Building Bazley's bound for ¹A′, ³A′ and ³A″ in CHeH⁷⁺ (isosceles triangle with apex angle 120°, R = 0.8 bohr)

Two electrons move in the continuum around fixed nuclei: C and H are each a distance R from He, at an angle of 120°, where R = 0.8. In atomic units Ĥ = h₁ + h₂ + 1/r₁₂, with h = −∇²/2 − 6/r_C − 2/r_He − 1/r_H. Energies omit the nuclear repulsion, 2/0.8 + 12/0.8 + 6/1.3856 ≈ 21.830. The point group is Cs, with C at (0.32, 0, 0), He at (−0.46, −0.19, 0) and H at (−1.01, 0.38, 0). In each of the sectors ¹A′ (totally symmetric), ³A′ and ³A″ (transforming like z), the levels are E₀ ≤ E₁ ≤ …, with each multiplet counted once. Which configurations carry the lower bound on E₀?

Bounds are rounded outwards (lower ones down, upper ones up). Gaps and percentages come from the printed numbers.

The states of h below −3.12 are counted by the eigenvalues above 1 of its Birman–Schwinger kernel. Expanding that in 1518 Sturmians, with a bound on the rest, shows that eigenvalue number 15 is at most 0.958, so there are only 14: 10×a′ + 4×a″. Gaussian orbitals |i⟩ approximate those, and 11×a′ + 4×a″ more, marked °, allow for correlation. Bounds on their residuals prove h ≥ Σ eᵢ|i⟩⟨i| − 3.12(1 − P), where P projects on all 29. These are the main ones used below, with their radius about the centre of charge, their mean inverse distance from each kind of centre (which shows where they sit) and their e:

orbital | √⟨r²⟩ | ⟨1/r_C⟩ | ⟨1/r_He⟩ | ⟨1/r_H⟩ | e
1a′ | 0.422 | 5.98 | 1.28 | 0.73 | −21.251
2a′ | 0.683 | 1.57 | 2.63 | 1.19 | −9.760
3a′ | 0.844 | 1.57 | 1.16 | 0.84 | −7.372
1a″ | 0.841 | 1.60 | 1.14 | 0.74 | −7.300
4a′ | 1.1 | 1.60 | 0.81 | 0.57 | −6.580
5a′ | 1.2 | 1.12 | 1.21 | 1.54 | −5.265
2a″ | 1.3 | 0.93 | 0.98 | 0.85 | −4.412
7a′ | 1.5 | 0.84 | 1.00 | 0.68 | −4.281
4a″ | 1.8 | 0.78 | 0.64 | 0.50 | −3.608
10a′ | 2.2 | 0.77 | 0.50 | 0.40 | −3.293
11a′° | 1.4 | 1.12 | 1.21 | 0.97 | −2.609
5a″° | 1.3 | 1.53 | 0.84 | 0.63 | −1.773
14a′° | 1.4 | 1.15 | 1.75 | 1.07 | −1.561
6a″° | 1.3 | 1.26 | 1.50 | 0.79 | −1.155
17a′° | 1.5 | 1.28 | 1.74 | 0.70 | −0.869
8a″° | 0.63 | 3.69 | 1.31 | 0.75 | 4.559
19a′° | 0.61 | 4.13 | 2.20 | 0.86 | 6.373
21a′° | 0.62 | 8.54 | 1.22 | 0.71 | 13.011

Without repulsion a configuration has its bare energy, the sum of its e. A state with an electron outside P is only known to lie above −21.251 − 3.12 = −24.371, a ceiling on every bound from these orbitals. Bazley's projection restores part of the repulsion: by Cauchy–Schwarz, 1/r₁₂ is at least the operator that is (Q r₁₂ Q)⁻¹ on a set Q of configurations and 0 elsewhere, so that replacement lowers every level. A bound is set either by an eigenvalue of the matrix inside Q or by something left outside. Q starts from the lowest configuration. Each later step adds the lowest one outside if that holds the bound down, and otherwise the one that gains most at that step. The first few give a certificate: with their bare energies D on a diagonal and a rounded matrix M ≥ Q r₁₂ Q, completing squares in D + M⁻¹ − x leaves as many negative ones as there are eigenvalues below x. That is done with the exact M⁻¹ and shown rounded, without terms under 0.0005, and rounding M and x can leave it a little below the table's row for the same configurations. The conclusions use each table's last row, and not these short certificates.

¹A′ has 21·22/2 (a′⊗a′) + 8·9/2 (a″⊗a″) = 267 configurations. From above, 128 correlated Gaussians give −38.9213, which leaves 3.5807 to recover from bare (1a′)².

added to Q | its bare energy | bound set by | E₀ ≥ | recovered
(1a′)² | −21.251 − 21.251 = −42.502 | Q's matrix | −39.773 | 76.2%
1a′ 4a′ | −21.251 − 6.580 = −27.831 | Q's matrix | −39.715 | 77.8%
1a′ 21a′° | −21.251 + 13.011 = −8.240 | Q's matrix | −39.648 | 79.7%
1a′ 2a′ | −21.251 − 9.760 = −31.011 | Q's matrix | −39.606 | 80.9%
1a′ 17a′° | −21.251 − 0.869 = −22.120 | Q's matrix | −39.585 | 81.5%
1a′ 10a′ | −21.251 − 3.293 = −24.544 | Q's matrix | −39.546 | 82.6%
1a′ 14a′° | −21.251 − 1.561 = −22.812 | Q's matrix | −39.514 | 83.4%
all 267 |  | Q's matrix | −39.184 | 92.7%

For the first three, with x = −39.653:

rows of M | rows of M⁻¹, to four decimals | diagonal of D + M⁻¹ − x
0.367  −0.087  −0.057 | 2.8627  0.3058  0.4214 | 0.0137
−0.087  0.911  −0.070 | 0.3058  1.1440  0.2226 | 12.9660
−0.057  −0.070  0.438 | 0.4214  0.2226  2.3735 | 33.7865

The quadratic form is about 33.787(v₃ + 0.012v₁ + 0.007v₂)² + 12.965(v₂ + 0.023v₁)² + 0.0014v₁². Outside Q nothing is below 1a′ 2a′ at −31.011, so E₀ ≥ −39.653, against the table's −39.648.

³A′ has 21·20/2 (a′⊗a′) + 8·7/2 (a″⊗a″) = 238 configurations. From above, 256 correlated Gaussians give −29.7199, which leaves 1.2911 to recover from bare 1a′ 2a′.

added to Q | its bare energy | bound set by | E₀ ≥ | recovered
1a′ 2a′ | −21.251 − 9.760 = −31.011 | Q's matrix | −29.871 | 88.3%
1a′ 5a′ | −21.251 − 5.265 = −26.516 | Q's matrix | −29.840 | 90.7%
1a′ 11a′° | −21.251 − 2.609 = −23.860 | Q's matrix | −29.824 | 91.9%
1a′ 7a′ | −21.251 − 4.281 = −25.532 | Q's matrix | −29.814 | 92.7%
1a′ 19a′° | −21.251 + 6.373 = −14.878 | Q's matrix | −29.806 | 93.3%
2a′ 4a′ | −9.760 − 6.580 = −16.340 | Q's matrix | −29.799 | 93.9%
1a′ 14a′° | −21.251 − 1.561 = −22.812 | Q's matrix | −29.792 | 94.4%
all 238 |  | Q's matrix | −29.735 | 98.8%

For the first three, with x = −29.827:

rows of M | rows of M⁻¹, to four decimals | diagonal of D + M⁻¹ − x
0.878  −0.193  −0.081 | 1.1985  0.2155  0.1318 | 0.0145
−0.193  1.311  −0.389 | 0.2155  0.8715  0.2596 | 4.1825
−0.081  −0.389  1.373 | 0.1318  0.2596  0.8097 | 6.7767

The quadratic form is about 6.777(v₃ + 0.019v₁ + 0.038v₂)² + 4.173(v₂ + 0.050v₁)² + 0.0013v₁². Outside Q nothing is below 1a′ 3a′ at −28.623, so E₀ ≥ −29.827, against the table's −29.824.

³A″ has 21·8 (a′⊗a″) = 168 configurations. From above, 256 correlated Gaussians give −27.1768, which leaves 1.3742 to recover from bare 1a′ 1a″.

added to Q | its bare energy | bound set by | E₀ ≥ | recovered
1a′ 1a″ | −21.251 − 7.300 = −28.551 | Q's matrix | −27.357 | 86.9%
1a′ 4a″ | −21.251 − 3.608 = −24.859 | Q's matrix | −27.326 | 89.1%
1a′ 5a″° | −21.251 − 1.773 = −23.024 | Q's matrix | −27.307 | 90.5%
1a′ 2a″ | −21.251 − 4.412 = −25.663 | Q's matrix | −27.286 | 92.1%
1a′ 8a″° | −21.251 + 4.559 = −16.692 | Q's matrix | −27.272 | 93.1%
1a′ 6a″° | −21.251 − 1.155 = −22.406 | Q's matrix | −27.261 | 93.9%
1a″ 4a′ | −7.300 − 6.580 = −13.880 | Q's matrix | −27.253 | 94.5%
all 168 |  | Q's matrix | −27.195 | 98.7%

For the first three, with x = −27.309:

rows of M | rows of M⁻¹, to four decimals | diagonal of D + M⁻¹ − x
0.838  −0.210  −0.100 | 1.2579  0.1824  0.1579 | 0.0159
−0.210  1.701  −0.292 | 0.1824  0.6415  0.1813 | 3.0915
−0.100  −0.292  1.134 | 0.1579  0.1813  0.9424 | 5.2274

The quadratic form is about 5.227(v₃ + 0.030v₁ + 0.035v₂)² + 3.085(v₂ + 0.057v₁)² + 0.0010v₁². Outside Q nothing is below 1a′ 2a″ at −25.663, so E₀ ≥ −27.309, against the table's −27.307.

Taking out of the full Q every configuration with an orbital of one symmetry lowers the bounds by:

orbitals | ¹A′ | ³A′ | ³A″
a′ | 3.318 (to bare (1a′)²) | 1.276 (to bare 1a′ 2a′) | 1.356 (to bare 1a′ 1a″)
a″ | 0.050 | 0.006 | 1.356 (to bare 1a′ 1a″)

The full bounds took 9.6 s. In the vector that attains each (uncertified), the slack comes from the projected repulsion and from replacing h by e. Those two parts reach from the unrounded bound up to that vector's own true energy, and so need not add up to the gap to the Gaussians' upper bound. That gap is also given relative to the ionization energy (the ion's ground energy, from a separate trial function, less this level's upper bound: −21.249 + 38.921 = 17.672 for ¹A′, −21.249 + 29.719 = 8.470 for ³A′, −21.249 + 27.176 = 5.927 for ³A″).

sector | leading weights | true − projected repulsion | ⟨h₁ + h₂⟩ − bare | gap
¹A′ | (1a′)² 0.994, 1a′ 2a′ 0.0017, 1a′ 4a′ 0.0015 | 3.4908 − 3.2227 = 0.2681 | 0.0109 | 0.2627 (1.5%)
³A′ | 1a′ 2a′ 0.993, 1a′ 5a′ 0.0034, 1a′ 4a′ 0.00084 | 1.2518 − 1.2430 = 0.0088 | 0.0078 | 0.0151 (0.18%)
³A″ | 1a′ 1a″ 0.986, 1a′ 4a″ 0.0060, 1a′ 2a″ 0.0051 | 1.3135 − 1.2990 = 0.0145 | 0.0073 | 0.0182 (0.31%)